Twelve spin-polarized fermions on Haldane's sphere at 2l = 21 with Gaussian repulsion

N = 12 spin-polarized fermions share the 22 orbitals of one Landau level on a sphere, a finite shell with l = 21/2. That is the value 2l = (5/3) N + 1 of Jain's ν = 3/5 state. With n_m the number of pairs of angular momentum 2l − m (m odd), and Haldane's pseudopotentials V_m as coefficients,
H = 0.703 n₁ + 0.507 n₃ + 0.375 n₅ + 0.285 n₇ + 0.224 n₉ + 0.181 n₁₁ + 0.152 n₁₃ + 0.132 n₁₅ + 0.119 n₁₇ + 0.111 n₁₉ + 0.108 n₂₁.
These are the rounded values for exp(−r²/18) in the n = 0 Landau level, with r the chord in magnetic lengths ℓ and radius √(21/2). There is no neutralizing background. Bound the ground-state energy E.

Bounds are rounded outwards (lower ones down, upper ones up), and the certificate's constant down. Gaps come from the printed numbers.

The 11 numbers n_m ≥ 0 sum to 66. Spread evenly over the pair states they give 23.902, the mean energy of all 646,646 states. The occupations 1100000111111110000011 of the L_z orbitals give E ≤ 22.845. An unrestricted determinant (0.2 s) gives E ≤ 22.764. The best vector in 16,660 occupation states (2 s) gives E ≤ 22.494. Gaps to the best upper bound are given as shares of the 1.408 gained below that mean.

Minimizing ⟨H⟩ over mean n_m, under conditions that every state obeys, bounds E from below. The rank-k density multipole has the square G_k = 12 + 2 Σ R_k(m) n_m ≥ 0, where the 6j symbol in R_k(m) = 22(−1)^m{21/2 21/2 21−m; 21/2 21/2 k} makes it a polynomial in x = (21 − m)(22 − m)/241.5 − 1: R₁ = x, R₂ = (483 x² + 2 x − 161)/320. The ten holes form h_m = n_m − (1/11) w_m ≥ 0 pairs in a channel of w_m states, so n₁ ≥ 41/11, n₃ ≥ 37/11, n₅ ≥ 3 and so on.
With G₁ alone, the minimum 19.724 has n₅ = 315/31 and n₇ ≈ 55.84, where R₁ ≈ 0.126, −0.130 and G₁ = 0. Dually, with rounded multipliers, every V_m ≥ 0.3307 + 0.3506 R₁, and Σ R_k n_m ≥ −6, so E ≥ 66·0.3307 − 6·0.3506 ≥ 19.722.
With G₁ and G₂ alone, the minimum 22.041 has n₃ = 207/19, n₅ ≈ 39.57 and n₂₁ ≈ 15.53, where R₂ ≈ −0.239, −0.478, 1.000 and G₁ = G₂ = 0. Dually, again with rounded multipliers, every V_m ≥ 0.3769 + 0.3711 R₁ + 0.1021 R₂, so E ≥ 66·0.3769 − 6·0.4732 ≥ 22.036.
With G₁, …, G₃ alone, the minimum 22.399 has n₃ ≈ 32.09, n₅ ≈ 1.92, n₁₁ ≈ 24.29 and n₁₅ ≈ 7.71, where R₃ ≈ −0.454, −0.198, 0.420, −0.163 and G₁ = G₂ = G₃ = 0.
With G₁, …, G₄ alone, the minimum 22.412 has n₁ ≈ 2.49, n₃ ≈ 26.36, n₇ ≈ 9.31, n₁₁ ≈ 22.16 and n₁₉ ≈ 5.67, where R₄ ≈ −0.362, −0.180, 0.329, −0.349, 0.761 and G₁ = G₂ = G₃ = G₄ = 0.
Each row gives the bound, and the multipole that its minimum violates most, both from unrounded n_m.
conditions | E ≥ | gap | worst multipole | time
G_k, k ≤ 1 | 19.724 | 197% | G₂ = −51 | <1 ms
G_k, k ≤ 2 | 22.041 | 32% | G₁₃ = −45 | <1 ms
G_k, k ≤ 3 | 22.399 | 6.7% | G₄ = −18 | <1 ms
G_k, k ≤ 4 | 22.412 | 5.8% | G₁₀ = −21 | <1 ms
G_k, k ≤ 5 | 22.412 | 5.8% | G₁₀ = −21 | <1 ms
G_k, k ≤ 6 | 22.412 | 5.8% | G₁₀ = −21 | <1 ms
G_k, k ≤ 8 | 22.412 | 5.8% | G₁₀ = −21 | 1 ms
G_k, k ≤ 10 | 22.416 | 5.5% | G₁₁ = −12 | 2 ms
G_k, k ≤ 12 | 22.418 | 5.4% | G₁₄ = −4.1 | 3 ms
G_k, k ≤ 16 | 22.418 | 5.4% | G₁₉ = −1.9 | 3 ms
G_k, k ≤ 20 | 22.419 | 5.3% | all ≥ 0 | 5 ms
all G_k, holes | 22.419 | 5.3% | all ≥ 0 | 6 ms
Onsager's choice, subtracting the potential's own multipole expansion, gives 22.389 (gap 7.5%).

A rounded certificate for the full linear program subtracts
0.1894 G₁ + 0.0588 G₂ + 0.0096 G₃ + 0.0006 G₄ + 0.0003 G₁₀ + 0.0002 G₁₁ + 0.0001 h₇ + 0.0003 h₉ + 0.0004 h₁₇
from H, leaving the constant −3.10553 and pair energies ≥ 0.38672. So E ≥ 66·0.38672 − 3.10553 ≥ 22.417. The best trial state's excess of 0.077 over that sits, by unrounded values, in G₂ (43%), G₃ (42%) and G₄ (6%), with the other 9% in smaller terms. The unrounded certificate, which isn't printed, proves the stronger 22.419.

For cubic O, O†O + OO† has no three-body part, so it constrains the n_m too. Its positivity for O = a†a†a† (T1: 27 blocks up to 4×4, 30 ms) gives 22.440 (gap 3.8%). Adding O = a†a†a (T2: 31 blocks up to 11×11, 80 ms) gives 22.471 (gap 1.6%). In all, 22.471 ≤ E ≤ 22.494, with the lower bound from the run with T2, whose own certificate isn't printed.

The mean n_m for m ≤ 19 at each optimum, and the structure factor from all the unrounded n_m (uncertified):
m | x | spread evenly | linear program | + T1, T2 | best trial
1 | 0.74 | 11.71 | 4.02 | 6.61 | 6.62
3 | 0.42 | 10.57 | 18.87 | 13.69 | 13.98
5 | 0.13 | 9.43 | 12.40 | 10.23 | 10.54
7 | −0.13 | 8.29 | 2.64 | 9.02 | 7.90
9 | −0.35 | 7.14 | 2.27 | 7.59 | 6.99
11 | −0.54 | 6.00 | 12.80 | 5.84 | 6.35
13 | −0.70 | 4.86 | 7.24 | 4.34 | 5.38
15 | −0.83 | 3.71 | 2.69 | 3.50 | 4.04
17 | −0.92 | 2.57 | 0.82 | 2.87 | 2.61
19 | −0.98 | 1.43 | 1.70 | 1.90 | 1.34
G_k/12 for k = 1, …, 12, linear program: 0, 0, 0, 0, 1.98, 2.01, 0.04, 0.90, 0.59, 0, 0, 0.30.
+ T1, T2: 0.00, 0.02, 0.20, 0.92, 0.85, 1.06, 0.82, 0.59, 0.43, 0.36, 0.36, 0.38.
Best trial: 0.00, 0.05, 0.28, 0.64, 1.13, 1.00, 0.78, 0.59, 0.45, 0.37, 0.33, 0.34.

Adding ⟨H⟩ ≤ 22.494 and extremizing each quantity proves that every ground state has 5.67 ≤ ⟨n₁⟩ ≤ 8.09, 9.57 ≤ ⟨n₃⟩ ≤ 16.65, 6.27 ≤ ⟨G₅⟩ ≤ 18.41 and G₁ ≤ 0.131. As L(L + 1) = 120.75 G₁, its angular momentum is L ≤ 3, out of a possible 60.